Ground-state bootstrap of an anharmonic well in a magnetic field

A spinless particle of unit mass and charge moves in ℝ², with ħ = 1, in a uniform field B = 4 across the plane. H = ½(p − A)² + V, with A = ½B(−y, x) and
  V = x² + 0.5y² + y⁴ + 0.25y.
Bound the ground energy E₀ on both sides.

Bounds, including those on V and trial energies, are rounded outwards (lower ones down, upper ones up). Widths, growth factors and percentages come from the printed numbers, and keep two significant digits.

Expanded,
  H = 0.5p_x² + 0.5p_y² − 2xp_y + 2yp_x + y⁴ + 3x² + 2.5y² + 0.25y.
Means are averaged over the symmetry x → −x with complex conjugation. The equations of motion are
  i[H, x] = p_x + 2y
  i[H, y] = p_y − 2x
  i[H, p_x] = 2p_y − 6x
  i[H, p_y] = −2p_x − 4y³ − 5y − 0.25
and stationarity gives
  O = x: ⟨p_x⟩ + 2⟨y⟩ = 0
  O = p_y: −2⟨p_x⟩ − 4⟨y³⟩ − 5⟨y⟩ − 0.25 = 0
  O = xy: ⟨xp_y⟩ + ⟨yp_x⟩ − 2⟨x²⟩ + 2⟨y²⟩ = 0
  O = xp_x: ⟨p_x²⟩ + 2⟨xp_y⟩ + 2⟨yp_x⟩ − 6⟨x²⟩ = 0
  O = yp_y: ⟨p_y²⟩ − 2⟨xp_y⟩ − 2⟨yp_x⟩ − 4⟨y⁴⟩ − 5⟨y²⟩ − 0.25⟨y⟩ = 0
No operator lowers the ground energy, so ⟨O†[H, O]⟩ ≥ 0:
  O = x − iy: −⟨xp_y⟩ + ⟨yp_x⟩ + 2⟨x²⟩ + 2⟨y²⟩ + 1 ≥ 0
  O = p_x + ip_y: −2⟨p_x²⟩ − 2⟨p_y²⟩ − 4⟨y³p_x⟩ + 6⟨xp_y⟩ − 5⟨yp_x⟩ − 0.25⟨p_x⟩ + 6⟨y²⟩ + 5.5 ≥ 0
  O = p_x − ip_y: 2⟨p_x²⟩ + 2⟨p_y²⟩ + 4⟨y³p_x⟩ − 6⟨xp_y⟩ + 5⟨yp_x⟩ + 0.25⟨p_x⟩ + 6⟨y²⟩ + 5.5 ≥ 0
  O = p_x − ix: −⟨p_x²⟩ + 2⟨xp_y⟩ − 2⟨yp_x⟩ − 6⟨x²⟩ + 3.5 ≥ 0
  O = p_y − iy: −⟨p_y²⟩ + 2⟨xp_y⟩ − 2⟨yp_x⟩ − 4⟨y⁴⟩ + ⟨y²⟩ − 0.25⟨y⟩ + 3 ≥ 0

The lowest Landau level and V ≥ −0.029, which a sum of squares proves, give E₀ ≥ 1.971. With mixed moments, H equals 2.36 + v†Gv, where the positive pivots of G's Gaussian elimination show that it is a sum of squares:
  v = (ip_y, p_x, y², ix, y, 1), G = [0.5, 0.41, −0.059, −1, 1.2, 0.04; 0.41, 0.5, 0, −1.22, 1, 0; −0.059, 0, 1, −0.001, 0, −0.214; −1, −1.22, −0.001, 3, −2.44, 0.001; 1.2, 1, 0, −2.44, 2.928, 0.066; 0.04, 0, −0.214, 0.001, 0.066, 0.06], pivots ≈ 0.50, 0.16, 0.98, 0.023, 0.027, 0.0095
So E₀ ≥ 2.36.

By themselves, squares O†O with O above weight 2 add nothing, since their leading terms can't cancel. They count in the rows that impose both ⟨O†O⟩ ≥ 0 and ⟨O†[H, O]⟩ ≥ 0. The weights are 1 for y and 2 for x and each momentum. The table has the least and greatest ⟨H⟩ that the constraints allow, for all O up to a weight, from exactly checked semidefinite duals. The width between them is relative to E₀ − min V ≈ 2.48.

constraints | free moments | lower | upper | width | seconds
squares only | 11 | 2.379 | none | — | 0.01
both, weight 2 | 7 | 2.379 | 2.59 | 0.085 | 0.03
both, weight 3 | 15 | 2.44865 | 2.4545 | 0.0024 | 0.06
both, weight 4 | 24 | 2.4491214 | 2.449216 | 3.8×10⁻⁵ | 0.1
both, weight 5 | 42 | 2.44912452 | 2.4491291 | 1.8×10⁻⁶ | 0.5
both, weight 6 | 55 | 2.44912455 | 2.44912456 | 4.0×10⁻⁹ | 2

A trial state with 46 oscillator states a mode gives E₀ ≤ 2.44912456. With constraints left out at weight 3, each bound's distance from the opposite end of the best interval, [2.44912455, 2.44912456], grows by the factor in brackets:

restriction | lower | upper
momenta appear in no product | 2.4436 (×12) | 2.59 (×26)
no O above weight 2 mixes variables | 2.4470 (×4.5) | 2.58 (×24)
⟨O†[H, O]⟩ ≥ 0 only to weight 2, stationarity kept | 2.379 (×150) | 2.59 (×26)
⟨O†O⟩ only to weight 2 | 2.4425 (×14) | 2.59 (×26)

With ⟨H⟩ at most the trial state's energy, the constraints bound other means, beside uncertified values.

mean of | certified at weight 3 | an optimum with squares only
L = xp_y − yp_x | [0.0228, 0.0250] | 0.010
x² + y² | [0.4031, 0.4042] | 0.42
y | [−0.0848, −0.0814] | −0.071
x² − y² | [0.0346, 0.0364] | −0.011

The trial states (x + iy)ᵐ exp(−(x² + y²)/4v) have energies
  m = 0: 0.25/v + 5.5v + 3v² ≤ 2.470 at v = 0.19
  m = 1: 0.5/v − 2 + 11v + 9v² ≤ 3.047 at v = 0.19
At B = 0, weight 3 and a trial state put the ground energy in [1.5014, 1.5026], so the diamagnetic shift is in [0.94652, 0.94773]. Keeping the zero-field state adds B²⟨x² + y²⟩/8 ≈ 1.228, which is 30% above the shift's upper bound. In other fields, at weight 3:

B | E₀ | ⟨xp_y − yp_x⟩
2 | [1.778, 1.790] | [0.0159, 0.0247]
6 | [3.2939, 3.2977] | [0.032, 0.047]
8 | [4.2109, 4.2143] | [0.047, 0.068]